Slowest relaxation of a stirred mixture of 4 species

N particles react by
2A ⇌ A + D, k = 6 forward, 2 back
A + B ⇌ 2C, k = 2 forward, 2 back
A + D ⇌ B + D, k = 2 forward, 2 back
A + D ⇌ 2D, k = 9 forward, 3 back
2B ⇌ C + D, k = 3 forward, 1 back
2C ⇌ C + D, k = 3 forward, 1 back
C + D ⇌ 2D, k = 3 forward, 1 back
at rates k·nn′/N, or k·n(n − 1)/N for like reactants. Bound the master equation's least nonzero decay rate Δ, over all compositions, as N → ∞.

All bounds are rounded outwards (lower ones down, upper ones up). The percentage width comes from the printed bounds.

Write dp/dt = −Hp/N. Detailed balance holds at A:B:C:D = 1:1:1:3, so H is similar to a sum of positive terms hᵢⱼ, one for each pair of particles. Two particles: H = [[12,0,−2,0,0,0,0,0], [0,2,0,0,0,−4,0,0], [−12,0,13,0,−2,0,0,−6], [0,0,0,6,0,0,−1,0], [0,0,−2,0,2,0,0,0], [0,−2,0,0,0,10,−1,0], [0,0,0,−6,0,−6,5,−2], [0,0,−9,0,0,0,−3,8]] on AA,AB,AD,BB,BD,CC,CD,DD; and H = 0 on any other pair. So a pair term has norm at most 20.505.

Upper bounds. The fractions obey a′ = −6a² − 2ab − 9ad + 2bd + 2c² + 3d², b′ = −2ab + 2ad − 6b² − 2bd + 2c² + 2cd, c′ = 4ab + 3b² − 7c² − 3cd + d², d′ = 6a² + 7ad + 3b² + 3c² + cd − 4d². Near an equilibrium, linear observables are eigenfunctions up to an error of order 1/√N, so each nonzero eigenvalue x of the linearized dynamics is at least Δ. Its matrix is minus the Jacobian. For example, by composition A:B:C:D,
1:1:1:3 has [[41,−4,−4,−11], [−4,20,−10,−2], [−4,−10,23,−3], [−33,−6,−9,16]]/6, x(12x³ − 200x² + 1011x − 1528) = 0, so Δ ≤ 2.8104.

Lower bounds. H² sums products of pair terms that coincide (≥ 0), share one particle (T) or are disjoint (R ≥ 0). If T + tR ≥ κH for n particles and some fixed t, averaging over the n-subsets of N particles gives T + tR(n − 3)/(N − 3) ≥ κH(N − 2)/(n − 2). For large N the left side is at most H², so Δ ≥ κ/(n − 2).

Lower bounds on Δ as n grows. Knabe's version uses only the n-particle gap ε and the pair term's norm, and the other columns are κ/(n − 2):
n | largest matrix | gap ε of H ≥ | Knabe (ε − 20.505)/(n − 2) | t = 0 | t = 1 | t = 100 | seconds
3 | 20 | 1.129 | none | fails (≈ −3.6) | fails (≈ −3.6) | fails (≈ −3.6) | 0.02
4 | 35 | 6.734 | none | fails (≈ −2.0) | fails (≈ −0.52) | 1.51 | 0.03
5 | 56 | 10.1 | none | fails (≈ −0.49) | 1.44 | 2.784 | 0.03
7 | 120 | 15.94 | none | 1.15 | 2.15 | 2.798 | 0.08
10 | 286 | 24.47 | 0.495 | 1.78 | 2.43 | 2.8038 | 0.4

So 2.8038 ≤ Δ ≤ 2.8104, a width of 0.23% of the upper bound. A worst state (uncertified) at n = 10, t = 100 has mean composition 16:19:17:48%, against 17:17:17:50% (100% in all before rounding) for the best equilibrium above.